The scattering length of the finite-range potential 2 − r in the s wave, bounded by its Born series

In the continuum in three dimensions, H = −∇² + g v(r) (ħ = 1, mass ½), with v(r) = 2 − r for r < 1 and v = 0 beyond. At zero energy and ℓ = 0 the radial function R approaches 1 − a/r. How tightly do N Born terms confine a at g = −1.51 and g = 50, and what changes with ℓ = 1?

Bounds are rounded outwards (lower ones down, upper ones up), as is the limit on the eigenvalues x, but coefficients in formulas go to the nearest. Percentages, except shares of μ, come from the printed numbers.

Expand R = Σ(−g)ⁿfₙ from the free solution f₀ = 1. Later orders are bounded and solve −fₙ₊₁″ − 2fₙ₊₁′/r = v fₙ with fₙ₊₁′(1) = −fₙ₊₁(1). Then a = m₀g − m₁g² + m₂g³ − …, with mₙ = fₙ₊₁(1).

v f₀ = 2 − r
f₁ = 2/3 − r²/3 + r³/12
m₀ = 5/12 ≈ 0.4166667
v f₁ = 4/3 − 2r/3 − 2r²/3 + r³/2 − r⁴/12
f₂ = 131/360 − 2r²/9 + r³/18 + r⁴/30 − r⁵/60 + r⁶/504
m₁ = 68/315 ≈ 0.2158730
v f₂ = 131/180 − 131r/360 − 4r²/9 + r³/3 + r⁴/90 − r⁵/15 + 13r⁶/630 − r⁷/504
f₃ = 8747/45360 − 131r²/1080 + 131r³/4320 + r⁴/45 − r⁵/90 − r⁶/3780 + r⁷/840 − 13r⁸/45360 + r⁹/45360
m₂ = 10309/90720 ≈ 0.1136354
v f₃ = 8747/22680 − 8747r/45360 − 131r²/540 + 131r³/720 + 61r⁴/4320 − 2r⁵/45 + 2r⁶/189 + r⁷/378 − r⁸/567 + r⁹/3024 − r¹⁰/45360
f₄ = 761689/7484400 − 8747r²/136080 + 8747r³/544320 + 131r⁴/10800 − 131r⁵/21600 − 61r⁶/181440 + r⁷/1260 − r⁸/6804 − r⁹/34020 + r¹⁰/62370 − r¹¹/399168 + r¹²/7076160
m₃ ≈ 0.05992101
m₄ ≈ 0.03160343, m₅ ≈ 0.01666865, m₆ ≈ 0.008791598

These are moments of a positive measure μ on the eigenvalues x of the Birman–Schwinger kernel K = √v (−∇²)⁻¹ √v, and a = ∫ g dμ/(1 + gx). Here Tr K = 2/3 ≈ 0.66667 and Tr K² = 17/60 ≈ 0.28333, which exceeds each x², so 0 < x < 1/1.87. For g > −1.87, Jensen's inequality for dμ shows that (5g/12)/(1 + 272g/525) is below a for repulsion and above it for attraction. For x dμ it gives a ≤ 5g/12 − (68g²/315)/(1 + 10309g/19584). For (1 − 1.87x)dμ, whose mean is (m₁ − 1.87m₂)/(m₀ − 1.87m₁) = 30617/117792, it gives a ≥ 0.0252638g/(1 + 30617g/117792) + 0.391403g/(1 + 100g/187). With m₀m₂ − m₁² = 28459/38102400, m₀m₃ − m₁m₂ ≈ 0.00043628 and m₁m₃ − m₂² ≈ 0.000022334, the two-point Gauss rule sharpens the first formula to (5g/12 + 0.0275077g²)/(1 + 0.584114g + 0.0299016g²). Decimals are shown rounded, while these formulas, the Born sums and the bounds use unrounded ones. The tables use such rules for N moments, fixing nodes at the ends of the range as needed (Radau, Lobatto), and gaps are relative to a as found by direct integration.

At g = −1.51 the sector has no bound state, since 1.51 < 1.87:
N | Born sum | lower | upper | gap
1 | −0.6292 | −3.27 | −0.62 | 87%
2 | −1.121 | −3.19 | −2.89 | 9.9%
3 | −1.513 | −3.133 | −3.028 | 3.5%
4 | −1.824 | −3.076 | −3.04267 | 1.1%
5 | −2.072 | −3.04342 | −3.0428226 | 0.020%
6 | −2.270 | −3.042845 | −3.042827092 | 0.00059%
Direct integration (uncertified) gives −3.042827121, so the four-term sum misses by 40% and the Gauss rule by 0.0052%.

At g = 50 the series diverges, its radius being below m₀/m₁ ≈ 1.930:
N | Born sum | lower | upper | gap
1 | 20.83 | 0.751 | 20.9 | 2330%
2 | −518.8 | 0.774 | 1.377 | 70%
3 | 13690 | 0.795 | 1.080 | 33%
4 | −360800 | 0.8536 | 1.045 | 22%
5 | 9515000 | 0.8543 | 0.8704 | 1.9%
6 | −2.509×10⁸ | 0.86250 | 0.8699 | 0.86%
7 | 6.618×10⁹ | 0.86253 | 0.86328 | 0.087%
Direct integration (uncertified) gives 0.86306, so the upper bound has 95% of the slack at N = 4. The hard sphere's a ≤ 1 beats the upper bound up to N = 4.

With ℓ = 1, R approaches r − a/r², R/r = Σ(−g)ⁿfₙ, f₀ = 1 and −fₙ₊₁″ − 4fₙ₊₁′/r = v fₙ with fₙ₊₁′(1) = −3fₙ₊₁(1):
v f₀ = 2 − r
f₁ = 2/9 − r²/5 + r³/18
m₀ = 7/90 ≈ 0.07777778
v f₁ = 4/9 − 2r/9 − 2r²/5 + 14r³/45 − r⁴/18
f₂ = 91/2700 − 2r²/45 + r³/81 + r⁴/70 − 7r⁵/900 + r⁶/972
m₁ = 311/34020 ≈ 0.009141681
v f₂ = 91/1350 − 91r/2700 − 4r²/45 + 28r³/405 + 46r⁴/2835 − 47r⁵/1575 + 239r⁶/24300 − r⁷/972
f₃ = 1168543/257191200 − 91r²/13500 + 91r³/48600 + r⁴/315 − 7r⁵/4050 − 23r⁶/76545 + 47r⁷/110250 − 239r⁸/2138400 + r⁹/104976
m₂ = 385621/336798000 ≈ 0.001144962
m₃ ≈ 0.0001455021
Now Tr K = 2/9 ≈ 0.22222 and Tr K² = 73/4050 ≈ 0.018025, so 0 < x < 1/7.4. For g > −7.4, 0.0198113g/(1 + 0.0660419g) + 0.0579664g/(1 + 5g/37) ≤ a ≤ 7g/90 − (311g²/34020)/(1 + 0.125246g). At g = −1.51 that is −0.143198 ≤ a ≤ −0.143149, around the integrated −0.14316739, a gap of 0.034% instead of 3.5%. The Gauss rule (7g/90 + 0.00291661g²)/(1 + 0.155035g + 0.00350126g²) gives a ≤ −0.14316724. Numerically, the largest x is 1/7.829 instead of 1/1.896, and its share of μ 90% instead of 98%.